Which occupied and virtual blocks of T1 and T2 matter: 8 electrons in 7 orbitals of the formamidinium ion with the three bonds at C in one plane

The formamidinium ion (CH₅N₂⁺, SMILES NC=[NH2+], with its heavy atoms numbered from the left), with the three bonds at C in one plane. Bond lengths in Å: N1–C, C–N3 1.30; C–H6 1.09. We keep 8 electrons in 7 localized RHF/6-31G* orbitals, and freeze the other 16. Filled in the mean field: 1 = σ(N1–C), 2 = σ(C–H6), 3 = π(N1–C), 4 = π(C–N3). Empty: 5 = π*(N1–C–N3), 6 = σ*(C–H6), 7 = σ*(N1–C).

H = Σ h_pq E_pq + ½ Σ (pq|rs)(E_pq E_rs − δ_qr E_ps), where E_pq = a_p†a_q + b_p†b_q, and a and b annihilate up and down electrons. Our bounds are for this finite model, defined by these rounded integrals, with h_pq = h_qp, (pq|rs) = (qp|rs) = (rs|pq) and all others zero. Repulsion integrals under 12 were replaced by their mean field. All energies are in millihartree.
h11 = −4664, h22 = −3808, h33 = −3573, h44 = −3101, h55 = −3336, h66 = −2825, h77 = −3336, h12 = −127, h16 = −26, h17 = 40, h26 = −440, h27 = 86, h34 = −178, h35 = 84, h45 = 306, h67 = −7
(11|11) = 831, (11|22) = 418, (11|33) = 585, (11|44) = 314, (11|55) = 500, (11|66) = 414, (11|77) = 732, (22|22) = 723, (22|33) = 321, (22|44) = 321, (22|55) = 454, (22|66) = 656, (22|77) = 447, (33|33) = 582, (33|44) = 263, (33|55) = 418, (33|66) = 314, (33|77) = 550, (44|44) = 582, (44|55) = 418, (44|66) = 314, (44|77) = 332, (55|55) = 515, (55|66) = 435, (55|77) = 514, (66|66) = 654, (66|77) = 440, (77|77) = 708
(12|12) = 12, (13|13) = 68, (15|15) = 21, (16|16) = 15, (17|17) = 164, (25|25) = 35, (26|26) = 159, (27|27) = 24, (35|35) = 91, (37|37) = 30, (45|45) = 91, (56|56) = 23, (57|57) = 37, (67|67) = 23
(11|17) = 47, (11|26) = 102, (11|27) = −37, (11|34) = 18, (11|35) = 29, (11|45) = −82, (22|12) = 18, (22|16) = 25, (22|17) = −84, (22|26) = 19, (22|34) = 32, (22|35) = −75, (22|45) = −75, (33|17) = 92, (33|26) = 57, (33|27) = −28, (33|35) = 95, (33|45) = −61, (44|16) = −12, (44|17) = −48, (44|26) = 57, (44|27) = 16, (44|35) = −61, (44|45) = 95, (44|67) = 25, (55|17) = −51, (55|26) = 103, (55|34) = 23, (55|35) = −46, (55|45) = −46, (66|16) = 19, (66|17) = −83, (66|26) = −15, (66|34) = 30, (66|35) = −68, (66|45) = −68, (77|17) = 26, (77|26) = 111, (77|27) = −25, (77|34) = 18, (77|35) = 19, (77|45) = −82
(12|16) = 12, (12|17) = −12, (12|27) = −13, (12|67) = −13, (13|25) = −16, (13|37) = 19, (13|47) = −12, (13|57) = 40, (15|25) = 12, (15|37) = 21, (15|57) = −16, (16|67) = −16, (17|26) = −37, (17|34) = −23, (17|35) = 93, (17|45) = 14, (23|25) = −14, (24|25) = −14, (25|56) = 25, (25|57) = −16, (26|34) = 12, (26|35) = −26, (26|45) = −26, (26|67) = 12, (27|67) = 18, (34|35) = −21, (34|45) = −21, (47|57) = −12, (56|57) = −12

We want the energy E of the lowest singlet to within 1, using only some blocks of the three-index conditions. A block takes each factor from one class of the mean field's orbitals: occupied (o), {1,2,3,4}; virtual (v), {5,6,7}. The variational 2-RDM (two-electron reduced density matrix) lower bound, or bootstrap, is a semidefinite program. Its unknowns are the one- and two-body moments (expectation values), and it minimizes ⟨H⟩ under conditions that the true state meets. The moments that it finds, the minimizer, need not be those of any state. They can be taken real, and averaged over spin rotations and the changes of orbitals' signs that leave H unchanged. We start with the sum rules ⟨N⟩ = 8, ⟨E_pq N⟩ = 8⟨E_pq⟩ and ⟨S²⟩ = 0, and with ⟨O†O⟩ ≥ 0 for every O that removes two electrons (the P condition), adds two (Q) or moves one (G). At each step we try further conditions, shortlist them, and from that list keep the cheapest that meets the target, or else the cheapest that gains at least nine tenths as much as the best. A new block can be a matrix of its own, or share one with other blocks, which adds the entries between them. If it joins the last matrix that we kept, we count only the rise in cost.

For orbital 1, say, α1 = a1†a1, β1 = b1†b1, α1′ = 1 − α1, n1 = E11, m1 = 2 − n1, S1 is its spin, and z1 and d1 project on zero and double occupation. A configuration lists the number of electrons in each orbital. The upper bound comes from a truncated configuration-interaction (CI) trial state, here multireference CISD (up to two electrons moved from 2222000, 2202200 or 2220200), at −18904.51. Its main configurations, with their weights rounded down, are 2222000 96.2%, 2202200 0.75%, 2220200 0.70%, 2022020 0.67%, 1212101 0.64%, 0222002 0.31%. We build several such states with the help of full CI, which is affordable here, and pick one with a small error. Full CI also guides the search, by showing how much is left to gain. Numbers are computed in floating point unless they are called proved. Proved bounds are rounded outwards. Unproved energies and gains can be off by 1 in their last digit, as we round them so that they add up. Working uses the printed numbers, an expectation value given without working uses the unrounded moments, and a 0 may be a small number rounded.

Step 1. P, Q and G give −18909.93, which leaves a gap of 5.42. We show a few of the moments, rounded, in units of 10⁻⁴. We mostly pick ones that differ a lot from the trial state's, or that a test below depends on.
moment | meaning | trial state | minimizer
m1n7 | holes in σ(N1–C) times electrons in σ*(N1–C) | 201 | 255
m2m3 | holes in σ(C–H6) times holes in π(N1–C) | 10 | 145
m2n5 | holes in σ(C–H6) times electrons in π*(N1–C–N3) | 36 | 226
m2n6 | holes in σ(C–H6) times electrons in σ*(C–H6) | 295 | 366
m3n7 | holes in π(N1–C) times electrons in σ*(N1–C) | 82 | 133
n5n6 | electrons in π*(N1–C–N3) times electrons in σ*(C–H6) | 19 | 208
E71² | a pair from σ(N1–C) to σ*(N1–C) | −1116 | −1257
Against the trial state, the minimizer changes the terms of H that move no electrons by +8.2. Among the others, it saves most on moving a pair from σ(N1–C) to σ*(N1–C) (−2.3), then a pair from σ(C–H6) to σ*(C–H6) (−1.7), then a pair from π(N1–C) to π*(N1–C–N3) (−1.5).
With K = n5 + n6 + n7 electrons excited, ⟨K(K − 1)⟩/⟨K⟩ would be 1 for double excitations alone. It is 1.00 in the trial state and 1.91 in the minimizer, whose excitations come in larger bunches.

To find the numbered tests, we scan thousands of simple three-index inequalities at the minimizer, and pick a few that it breaks, favouring short ones with a large estimated gain.

Erdahl's T2 condition is ⟨O†O + OO†⟩ ≥ 0 for any sum O of products of a creator followed by two annihilators. The three-body terms cancel.
(1) This tests the spins and occupations of σ(C–H6), π(N1–C) and σ*(C–H6) with the T2 operators u = b3†a2b6 and v = b3†b2a6, writing (u,v) for ⟨u†v + vu†⟩.
(u,u) = ⟨α2β3′β6 + α2′β3β6′⟩ = ⟨½ m2 − ¼ m2m3 − ¼ m2n6 + ¼ m3n6 + ⅓ S2·S3 − ⅓ S2·S6 − ⅓ S3·S6⟩ = ½(195) − ¼(145) − ¼(366) + ¼(92) + ⅓(1) − ⅓(−9) − ⅓(−4) ≈ −2.6, which is already impossible
(v,v) = ⟨β2β3′α6 + β2′β3α6′⟩ = ⟨½ m2 − ¼ m2m3 − ¼ m2n6 + ¼ m3n6 − ⅓ S2·S3 − ⅓ S2·S6 + ⅓ S3·S6⟩ = ½(195) − ¼(145) − ¼(366) + ¼(92) − ⅓(1) − ⅓(−9) + ⅓(−4) ≈ −5.9, which is already impossible
(u,v) = ⟨−a2†b6†b2a6⟩ = ⟨⅔ S2·S6⟩ = ⅔(−9) = −6
For O = u + v, (O,O) = −2.6 + (−5.9) + 2(−6) = −20.5, which is impossible. The trial state gives 9.5.

T1 is like T2, but for products of three annihilators.
(2) This tests the spins and occupations of σ(N1–C), π(N1–C) and σ*(N1–C) with the T1 operators u = a1a3b7 and v = b1a3a7.
(u,u) = ⟨α1α3β7 + α1′α3′β7′⟩ = ⟨½ n7 + ¼ m1m3 − ¼ m1n7 − ¼ m3n7 + ⅓ S1·S3 − ⅓ S1·S7 − ⅓ S3·S7⟩ = ½(166) + ¼(84) − ¼(255) − ¼(133) + ⅓(−29) − ⅓(−46) − ⅓(21) ≈ 5.7
(v,v) = ⟨β1α3α7 + β1′α3′α7′⟩ = ⟨½ n7 + ¼ m1m3 − ¼ m1n7 − ¼ m3n7 − ⅓ S1·S3 − ⅓ S1·S7 + ⅓ S3·S7⟩ = ½(166) + ¼(84) − ¼(255) − ¼(133) − ⅓(−29) − ⅓(−46) + ⅓(21) = 39
(u,v) = ⟨−a1†b7†b1a7⟩ = ⟨⅔ S1·S7⟩ = ⅔(−46) ≈ −31
For O = 3u + 2v, (O,O) = 9(5.7) + 4(39) + 12(−31) ≈ −165, which is impossible. The trial state gives 14.5.

A condition's cost is its number of Lagrange multipliers: one for an equation or inequality, and r(r + 1)/2 for each spin block with r rows, which makes 3724 for P, Q and G. Its least eigenvalue is that of its matrix at the current minimizer, in the moments' units, with a row for each distinct product of operators. Its gain is the rise in the bound when we add it and solve again.
condition | cost | least eigenvalue | gain
T1 on ooo | 220 | 9691 | 0.00
T1 on oov | 1347 | −21 | 1.37
T1 on ovv | 744 | −22 | 0.57
T1 on vvv | 37 | 9681 | 0.00
T2 on o†oo | 2380 | −8.4 | 0.06
T2 on o†ov | 5832 | −26 | 1.46
T2 on o†vv | 744 | 9663 | 0.00
T2 on v†oo | 1347 | 9663 | 0.00
T2 on v†ov | 3294 | −21 | 0.90
T2 on v†vv | 423 | 3.2 | 0.00
We keep T1 on oov, and the gap falls to 4.05.

Step 2.
moment | meaning | trial state | minimizer
z2 | σ(C–H6) empty | 73 | 88
m2n5 | holes in σ(C–H6) times electrons in π*(N1–C–N3) | 36 | 193
m2n6 | holes in σ(C–H6) times electrons in σ*(C–H6) | 295 | 357
n5n6 | electrons in π*(N1–C–N3) times electrons in σ*(C–H6) | 19 | 203
E71² | a pair from σ(N1–C) to σ*(N1–C) | −1116 | −1235
⟨K(K − 1)⟩/⟨K⟩ is 1.69, against 1.00 in the trial state.

(3) This tests the amplitude for moving an electron from σ(N1–C) to σ(C–H6) with the T2 operators u = b2†a2a6, v = b1†a2a6 and w = b2†a1a6.
(u,u) = ⟨α2β2′α6 + α2′β2α6′⟩ = ⟨½ m2 − z2 + ⅔ S2·S6⟩ = ½(189) − 88 + ⅔(−13) ≈ −2.2, which is already impossible
(v,v) = ⟨β1′α2α6 + β1α2′α6′⟩ = ⟨½ m2 − ¼ m1m2 + ¼ m1n6 − ¼ m2n6 + ⅓ S1·S2 + ⅓ S1·S6 + ⅓ S2·S6⟩ = ½(189) − ¼(78) + ¼(79) − ¼(357) + ⅓(−4) + ⅓(1) + ⅓(−13) ≈ 0.2
(w,w) = ⟨α1β2′α6 + α1′β2α6′⟩ = ⟨½ m1 − ¼ m1m2 − ¼ m1n6 + ¼ m2n6 + ⅓ S1·S2 + ⅓ S1·S6 + ⅓ S2·S6⟩ = ½(153) − ¼(78) − ¼(79) + ¼(357) + ⅓(−4) + ⅓(1) + ⅓(−13) ≈ 121
(u,v) = ⟨b2†b1α2′ − b2†b1α6⟩ = ⟨½ m2E21 − ⅓ E21n6 − ⅙ E61E26⟩ = ½(1) − ⅓(19) − ⅙(−11) = −4
(u,w) = ⟨−a2†a1 + a2†a1β2′ + a2†a1α6⟩ = ⟨−½ E21 + ½ m2E21 + ⅙ E21n6 − ⅙ E61E26⟩ = −½(16) + ½(1) + ⅙(19) − ⅙(−11) = −2.5
(v,w) = ⟨−a2†b2†b1a1⟩ = ⟨−½ E21²⟩ = −½(34) = −17
For O = 6u + 5v + w, (O,O) = 36(−2.2) + 25(0.2) + 121 + 60(−4) + 12(−2.5) + 10(−17) ≈ −393, which is impossible. The trial state gives 134.

(4) This tests the amplitude for moving a pair from σ*(C–H6) to σ*(N1–C) with the T1 operators u = a2a6b6 and v = a2a7b7.
(u,u) = ⟨α2α6β6 + α2′α6′β6′⟩ = ⟨½ m2 + d6 − ½ m2n6⟩ = −4, which is already impossible
(v,v) = ⟨α2α7β7 + α2′α7′β7′⟩ = ⟨½ m2 + d7 − ½ m2n7⟩ = 106
(u,v) = ⟨a7†b7†b6a6⟩ = ⟨½ E76²⟩ = 16
For O = 8u − v, (O,O) = 64(−4) + 106 − 16(16) = −406, which is impossible. The trial state gives 317.

From here on we list a block on its own only if its least eigenvalue is negative, and among the six lowest for single blocks. We try only a few shared matrices: up to five that add a block to the last matrix that we kept and, from step 3, up to two that pair new blocks of the other type, T1 or T2. Where there are more to choose from, we compare their least eigenvalues, and favour low ones. We solve with 12 conditions, and list 7.
condition | cost | least eigenvalue | gain
T1 on ovv | 744 | −10 | 0.27
T2 on o†oo | 2380 | −1.7 | 0.00
T2 on o†ov | 5832 | −15 | 0.74
T2 on v†ov | 3294 | −5.5 | 0.14
T1 on oov and ooo in one matrix | 1252 | −1.7 | 0.05
T1 on oov and ovv in one matrix | 2688 | −19 | 0.97
T1 on oov and vvv in one matrix | 439 | −11 | 0.32
The last addition has cut the gain of T2 on v†ov from 0.90 to 0.14. We keep T1 on oov and ovv in one matrix, and the gap falls to 3.08.

Step 3.
moment | meaning | trial state | minimizer
z2 | σ(C–H6) empty | 73 | 84
m1n7 | holes in σ(N1–C) times electrons in σ*(N1–C) | 201 | 225
m2n5 | holes in σ(C–H6) times electrons in π*(N1–C–N3) | 36 | 194
n5n6 | electrons in π*(N1–C–N3) times electrons in σ*(C–H6) | 19 | 185
E62² | a pair from σ(C–H6) to σ*(C–H6) | −1638 | −1714
⟨K(K − 1)⟩/⟨K⟩ is 1.56, against 1.00 in the trial state.

(5) This tests the amplitude for moving an electron from σ(C–H6) to σ*(C–H6) with the T2 operators u = b2†a2a6 and v = b5†a2a5.
(u,u) = ⟨α2β2′α6 + α2′β2α6′⟩ = ⟨½ m2 − z2 + ⅔ S2·S6⟩ = ½(185) − 84 + ⅔(−14) ≈ −0.8, which is already impossible
(v,v) = ⟨α2α5β5′ + α2′α5′β5⟩ = ⟨½ n5 − d5 + ⅔ S2·S5⟩ = ½(471) − 181 + ⅔(3) = 56.5
(u,v) = ⟨−a6†b5†b2a5⟩ = ⟨−⅙ E62n5 − ⅓ E52E65⟩ = −⅙(−48) − ⅓(−9) = 11
For O = 7u − v, (O,O) = 49(−0.8) + 56.5 − 14(11) ≈ −137, which is impossible. The trial state gives 95.

(6) This tests the amplitude for moving two electrons from σ(N1–C) and σ(C–H6) to π(C–N3) with the T2 operators u = E41a7, v = E47a1 and w = E24a7.
(u,u) = ⟨m1 − ½ m1m4 − ½ m1n7 + ½ m4n7 − 2 S1·S4⟩ = 149 − ½(20) − ½(225) + ½(19) − 2(2) = 32
(v,v) = ⟨m1 − ½ m1m4 − ½ m1n7 + ½ m4n7 − 2 S4·S7⟩ = 149 − ½(20) − ½(225) + ½(19) − 2(2) = 32
(w,w) = ⟨m4 − ½ m2m4 + ½ m2n7 − ½ m4n7 − 2 S2·S4⟩ = 178 − ½(73) + ½(50) − ½(19) − 2(0) = 157
(u,v) = ⟨−½ m1 + ¼ m1m4 + ¼ m1n7 − ¼ m4n7 + S1·S4 − S1·S7 + S4·S7⟩ = −½(149) + ¼(20) + ¼(225) − ¼(19) + 2 − (−49) + 2 = 35
(u,w) = ⟨E41E42⟩ = 29
(v,w) = ⟨−½ E41E42⟩ = −½(29) = −14.5
For O = 4u − 4v − w, (O,O) = 16(32) + 16(32) + 157 − 32(35) − 8(29) + 8(−14.5) = −287, which is impossible. The trial state gives 431.

We solve with 12 conditions, and list 7.
condition | cost | least eigenvalue | gain
T2 on o†oo | 2380 | −0.52 | 0.00
T2 on o†ov | 5832 | −7.8 | 0.30
T2 on v†ov | 3294 | −1.5 | 0.03
T1 on oov, ovv and ooo in one matrix | 2020 | −28 | 0.97
T1 on oov, ovv and vvv in one matrix | 739 | −9.8 | 0.31
T2 on o†ov and v†oo in one matrix | 12651 | −16 | 0.72
T2 on o†oo and o†ov in one matrix | 15508 | −14 | 0.73
We keep T1 on oov, ovv and ooo in one matrix, and the gap falls to 2.11.

Step 4. The unit is now 10⁻⁵.
moment | meaning | trial state | minimizer
d7 | σ*(N1–C) doubly occupied | 351 | 422
z1 | σ(N1–C) empty | 328 | 366
m2m3 | holes in σ(C–H6) times holes in π(N1–C) | 96 | 493
m2n5 | holes in σ(C–H6) times electrons in π*(N1–C–N3) | 360 | 865
E71E53 | electrons from σ(N1–C) to σ*(N1–C) and from π(N1–C) to π*(N1–C–N3) | −14819 | −15351
Against the trial state, the minimizer changes the terms of H that move no electrons by +4.91. Among the others, it saves most on moving two electrons from σ(N1–C) and π(N1–C) to π*(N1–C–N3) and σ*(N1–C) (−1.04), then a pair from σ(C–H6) to σ*(C–H6) (−1.02), then a pair from σ(N1–C) to σ*(N1–C) (−0.92).
⟨K(K − 1)⟩/⟨K⟩ is 1.22, against 1.00 in the trial state.

(7) This tests the amplitude for moving two electrons from σ(N1–C) and σ(C–H6) to π(N1–C) with the T2 operators u = b1†a1a3, v = b7†a3a7 and w = b3†a1a2.
(u,u) = ⟨α1β1′α3 + α1′β1α3′⟩ = ⟨½ m1 − z1 + ⅔ S1·S3⟩ = ½(1493) − 366 + ⅔(−244) ≈ 218
(v,v) = ⟨α3α7β7′ + α3′α7′β7⟩ = ⟨½ n7 − d7 + ⅔ S3·S7⟩ = ½(1595) − 422 + ⅔(160) ≈ 482
(w,w) = ⟨α1α2β3′ + α1′α2′β3⟩ = ⟨½ m3 + ¼ m1m2 − ¼ m1m3 − ¼ m2m3 + ⅓ S1·S2 + ⅓ S1·S3 + ⅓ S2·S3⟩ = ½(2887) + ¼(298) − ¼(777) − ¼(493) + ⅓(−1) + ⅓(−244) + ⅓(−17) ≈ 1113
(u,v) = ⟨a1†b7†b1a7⟩ = ⟨−⅔ S1·S7⟩ = −⅔(−502) ≈ 335
(u,w) = ⟨−a3†b3†b1a2⟩ = ⟨−½ E31E32⟩ = −½(205) = −102.5
(v,w) = 0
For O = 10u − 7v + w, (O,O) = 100(218) + 49(482) + 1113 − 140(335) + 20(−102.5) − 14(0) = −2419, which is impossible. The trial state gives 1534.

We solve with 10 conditions, and list 5.
condition | cost | least eigenvalue | gain
T2 on o†ov | 5832 | −24 | 0.04
T2 on v†ov | 3294 | −13 | 0.03
T1 on oov, ovv, ooo and vvv in one matrix | 903 | −36 | 0.23
T2 on o†oo and o†ov in one matrix | 15508 | −50 | 0.14
T2 on o†ov and v†oo in one matrix | 12651 | −39 | 0.14
We keep T1 on oov, ovv, ooo and vvv in one matrix, and the gap falls to 1.88.

Step 5. The unit is now 10⁻⁴.
moment | meaning | trial state | minimizer
d7 | σ*(N1–C) doubly occupied | 35 | 41
z1 | σ(N1–C) empty | 33 | 36
m2m3 | holes in σ(C–H6) times holes in π(N1–C) | 10 | 50
m2n5 | holes in σ(C–H6) times electrons in π*(N1–C–N3) | 36 | 84
E62² | a pair from σ(C–H6) to σ*(C–H6) | −1638 | −1701
⟨K(K − 1)⟩/⟨K⟩ is 1.22, against 1.00 in the trial state.

(8) This tests the amplitude for moving an electron from σ(C–H6) to σ*(N1–C) with the T2 operators u = b1†a1a3, v = b7†a3a7 and w = b2†a3a7.
(u,u) = ⟨α1β1′α3 + α1′β1α3′⟩ = ⟨½ m1 − z1 + ⅔ S1·S3⟩ = 21
(v,v) = ⟨α3α7β7′ + α3′α7′β7⟩ = ⟨½ n7 − d7 + ⅔ S3·S7⟩ = 49
(w,w) = ⟨β2′α3α7 + β2α3′α7′⟩ = ⟨½ m3 − ¼ m2m3 + ¼ m2n7 − ¼ m3n7 + ⅓ S2·S3 + ⅓ S2·S7 + ⅓ S3·S7⟩ = 124
(u,v) = ⟨a1†b7†b1a7⟩ = ⟨−⅔ S1·S7⟩ = 33
(u,w) = ⟨a7†b1†b2a1⟩ = ⟨−⅙ E72m1 + ⅓ E71E12⟩ = 0
(v,w) = ⟨b7†b2α3′ − b7†b2α7⟩ = ⟨−½ E72n7 + ⅓ E72m3 − ⅙ E73E32⟩ = −13
For O = 13u − 9v − w, (O,O) = 169(21) + 81(49) + 124 − 234(33) − 26(0) + 18(−13) = −314, which is impossible. The trial state gives 258.

We solve with 8 conditions, and list 4.
condition | cost | least eigenvalue | gain
T2 on o†ov | 5832 | −2.0 | 0.07
T2 on v†ov | 3294 | −1.2 | 0.03
T2 on o†oo and o†ov in one matrix | 15508 | −4.2 | 0.14
T2 on o†ov and v†oo in one matrix | 12651 | −3.3 | 0.18
We keep T2 on o†ov and v†oo in one matrix, and the gap falls to 1.70.

Step 6.
moment | meaning | trial state | minimizer
n5 | electrons in π*(N1–C–N3) | 431 | 462
m2n5 | holes in σ(C–H6) times electrons in π*(N1–C–N3) | 36 | 79
n5n6 | electrons in π*(N1–C–N3) times electrons in σ*(C–H6) | 19 | 55
E62² | a pair from σ(C–H6) to σ*(C–H6) | −1638 | −1697
E71E53 | electrons from σ(N1–C) to σ*(N1–C) and from π(N1–C) to π*(N1–C–N3) | −1482 | −1530
⟨K(K − 1)⟩/⟨K⟩ is 1.17, against 1.00 in the trial state.

We solve with 8 conditions, and list 5.
condition | cost | least eigenvalue | gain
T2 on v†ov | 3294 | −0.78 | 0.01
T2 on o†ov, v†oo and o†oo in one matrix | 13180 | −3.5 | 0.13
T2 on o†ov, v†oo and o†vv in one matrix | 6720 | −1.4 | 0.06
T2 on o†ov, v†oo and v†ov in one matrix | 16038 | −2.5 | 0.14
T2 on o†ov, v†oo and v†vv in one matrix | 4905 | −2.4 | 0.13
We keep T2 on o†ov, v†oo and v†vv in one matrix, and the gap falls to 1.57.

Step 7.
moment | meaning | trial state | minimizer
m3 | holes in π(N1–C) | 264 | 285
n5 | electrons in π*(N1–C–N3) | 431 | 461
m2n5 | holes in σ(C–H6) times electrons in π*(N1–C–N3) | 36 | 64
E62² | a pair from σ(C–H6) to σ*(C–H6) | −1638 | −1695
E71E53 | electrons from σ(N1–C) to σ*(N1–C) and from π(N1–C) to π*(N1–C–N3) | −1482 | −1530
Against the trial state, the minimizer changes the terms of H that move no electrons by +4.25. Among the others, it saves most on moving two electrons from σ(N1–C) and π(N1–C) to π*(N1–C–N3) and σ*(N1–C) (−0.93), then a pair from σ(C–H6) to σ*(C–H6) (−0.90), then a pair from σ(N1–C) to σ*(N1–C) (−0.70).

We solve with 6 conditions, and list 3.
condition | cost | least eigenvalue | gain
T2 on o†ov, v†oo, v†vv and o†oo in one matrix | 15124 | −3.4 | 0.32
T2 on o†ov, v†oo, v†vv and o†vv in one matrix | 7800 | −1.3 | 0.06
T2 on o†ov, v†oo, v†vv and v†ov in one matrix | 18306 | −2.9 | 0.23
We keep T2 on o†ov, v†oo, v†vv and o†oo in one matrix, and the gap falls to 1.25.

We stop here, at our limit of seven steps.

T2′ extends T2 by letting each of its two squares add its own single annihilators, on any of the same orbitals, to O.
These seven additions cost 39638, and fall short of the target. Leaving out each matrix in turn would lose 0.29 and 0.63. For comparison, P, Q and G would leave 1.88 with all of T1 at a cost of 6958, or 0.69 with all of T2′ at a cost of 74781.

For the conditions that we kept, the Lagrange multipliers write H as a constant plus terms with nonnegative expectation values (a sum-of-squares certificate, too long to print). Rounding them and the trial state, checking in exact arithmetic and rounding the result outwards proves −18905.76 ≤ E ≤ −18904.51.
Evaluating the certificate in the trial state shows where the remaining gap is, rounded so as to add up: 0.05 in P, 0.11 in Q, 0.55 in G, 0.14 in T1 on oov, ovv, ooo and vvv in one matrix and 0.40 in T2 on o†ov, v†oo, v†vv and o†oo in one matrix. Full CI gives −18905.09, so 0.58 of the gap is the trial state's own error.